Critical couplings of the well e^(−r) − r²e^(−2r), from Birman–Schwinger traces

In the continuum in three dimensions, H = −∇² − g v(r) (ħ = 1, mass ½), with v(r) = e^(−r) − r²e^(−2r). Bound states with ℓ = 0 appear at couplings g₁ < g₂ < …. Bound the first two from the sums Tₙ = Σⱼ gⱼ⁻ⁿ, then repeat for v multiplied by e^(−r) and for v multiplied by r.

Bounds are rounded outwards (lower ones down, upper ones up). Percentages come from the printed numbers.

At zero energy the reduced radial function obeys f″ = −g v f. Starting from f(∞) = 1, it is regular when the Jost function D(g) = f(0) vanishes. In f = Σ(−g)ⁿfₙ, with f₀ = 1, each fₙ₊₁ is v fₙ integrated twice from infinity. With D = Σ(−g)ⁿdₙ:

v f₀ = e^(−r) − r²e^(−2r)
f₁ = e^(−r) − (3/8 + r/2 + r²/4)e^(−2r)
d₁ = 1 − 3/8 = 5/8 = 0.625
v f₁ = e^(−2r) − (3/8 + r/2 + 5r²/4)e^(−3r) + (3r²/8 + r³/2 + r⁴/4)e^(−4r)
f₂ = e^(−2r)/4 − (37/216 + 13r/54 + 5r²/36)e^(−3r) + (57/2048 + 21r/256 + 27r²/256 + r³/16 + r⁴/64)e^(−4r)
d₂ = 1/4 − 37/216 + 57/2048 = 5891/55296 ≈ 0.1065357
d₃ ≈ 0.008171370, d₄ ≈ 0.0003534159, d₅ ≈ 9.787085×10⁻⁶, d₆ ≈ 1.882092×10⁻⁷

Decimals are shown rounded, and later steps use unrounded values. D is the determinant Π(1 − g/gⱼ) of a positive kernel, so T₁ = d₁, T₂ = d₁T₁ − 2d₂, and so on by Newton's identities:

T₂ = 25/64 − 5891/27648 = 4909/27648 ≈ 0.1775535
T₃ = 24545/221184 − 29455/442368 + 304994753/12441600000 ≈ 0.06890023
T₄ ≈ 0.04306265 − 0.01891580 + 0.005107106 − 0.001413664 ≈ 0.02784029
T₅ ≈ 0.01133875, T₆ ≈ 0.004625981

Positivity means Tₙ^(−1/n) < g₁ < Tₙ₋₁/Tₙ. By Bonferroni's inequalities, the first zero of D cut off at order n is a lower bound for odd n and an upper one for even n. A validated node count gives 2.44987241 < g₁ < 2.44987242, and brackets give each printed bound's relative error, from the middle of that interval.

n | Tₙ^(−1/n) | Tₙ₋₁/Tₙ | zero at order n
1 | 1.60 (35%) | none | 1.60 (35%)
2 | 2.373 (3.1%) | 3.53 (44%) | none
3 | 2.439 (0.44%) | 2.58 (5.3%) | 2.402 (2.0%)
4 | 2.4481 (0.072%) | 2.475 (1.0%) | 2.4535 (0.15%)
5 | 2.44955 (0.013%) | 2.4554 (0.23%) | 2.44970 (0.0070%)
6 | 2.449811 (0.0025%) | 2.4512 (0.054%) | 2.4498784 (0.00024%)

Four traces also define a 2×2 Ritz problem, (T₁ − gT₂)(T₃ − gT₄) = (T₂ − gT₃)², or g² − 26.37417g + 58.89424 = 0. Its roots G₁ ≈ 2.46305 and G₂ ≈ 23.911 give g₁ ≤ 2.464, 1.8 times closer than T₃/T₄, and g₂ ≤ 24.0. Taking G₂⁻⁴ ≈ 3.06×10⁻⁶ out of T₄ raises that trace's bound from 2.448113 to g₁ ≥ 2.448180, which removes 3.8% of its error. Taking G₁⁻² ≈ 0.16484 out of T₂ gives g₂ ≥ 8.8, which is 17% below the node count's g₂ ≈ 10.650.

For v multiplied by e^(−r):
v f₀ = e^(−2r) − r²e^(−3r)
f₁ = e^(−2r)/4 − (2/27 + 4r/27 + r²/9)e^(−3r)
d₁ = 1/4 − 2/27 = 19/108 ≈ 0.1759259
v f₁ = e^(−4r)/4 − (2/27 + 4r/27 + 13r²/36)e^(−5r) + (2r²/27 + 4r³/27 + r⁴/9)e^(−6r)
f₂ = e^(−4r)/64 − (11/1250 + 59r/3375 + 13r²/900)e^(−5r) + (19/17496 + 7r/1458 + r²/108 + 2r³/243 + r⁴/324)e^(−6r)
d₂ = 1/64 − 11/1250 + 19/17496 = 692051/87480000 ≈ 0.007910963
d₃ ≈ 0.0001597587, d₄ ≈ 1.824720×10⁻⁶
T₂ = 361/11664 − 692051/43740000 = 661699/43740000 ≈ 0.01512801
T₃ ≈ 0.0026614085 − 0.0013917434 + 0.0004792760 ≈ 0.001748941
T₄ ≈ 0.0003076841 − 0.0001196771 + 0.00002810569 − 7.298879×10⁻⁶ ≈ 0.0002088138
Then g² − 102.6324g + 787.1608 = 0, so 8.3189 ≤ g₁ ≤ 8.349 and, from T₂, 35.7 ≤ g₂ ≤ 94.3.

For v multiplied by r:
v f₀ = r e^(−r) − r³e^(−2r)
f₁ = (2 + r)e^(−r) − (3/4 + 9r/8 + 3r²/4 + r³/4)e^(−2r)
d₁ = 2 − 3/4 = 5/4 = 1.25
v f₁ = (2r + r²)e^(−2r) − (3r/4 + 9r²/8 + 11r³/4 + 5r⁴/4)e^(−3r) + (3r³/4 + 9r⁴/8 + 3r⁵/4 + r⁶/4)e^(−4r)
f₂ = (7/8 + r + r²/4)e^(−2r) − (599/972 + 439r/324 + 31r²/24 + 73r³/108 + 5r⁴/36)e^(−3r) + (1683/16384 + 171r/512 + 1053r²/2048 + 123r³/256 + 141r⁴/512 + 3r⁵/32 + r⁶/64)e^(−4r)
d₂ = 7/8 − 599/972 + 1683/16384 = 1439113/3981312 ≈ 0.3614670
d₃ ≈ 0.04502422, d₄ ≈ 0.003102299
T₂ = 25/16 − 1439113/1990656 = 1671287/1990656 ≈ 0.8395660
T₃ = 8356435/7962624 − 7195565/15925248 + 2520779938147/18662400000000 ≈ 0.7326963
T₄ ≈ 0.9158704 − 0.3034754 + 0.05628027 − 0.01240920 ≈ 0.6562661
Then g² − 14.51640g + 14.92770 = 0, so 1.11105 ≤ g₁ ≤ 1.1138 and, from T₂, 5.46 ≤ g₂ ≤ 13.41.

In these two cases node counts give g₁ ≈ 8.3218 and 1.11130, and g₂ ≈ 42.916 and 6.4092, so g₂/g₁ goes from 4.35 to 5.16 and 5.77. Bargmann's 1/T₁ now falls short of g₁ by 32% and 28%, and T₂^(−1/2) by 2.3% and 1.8%.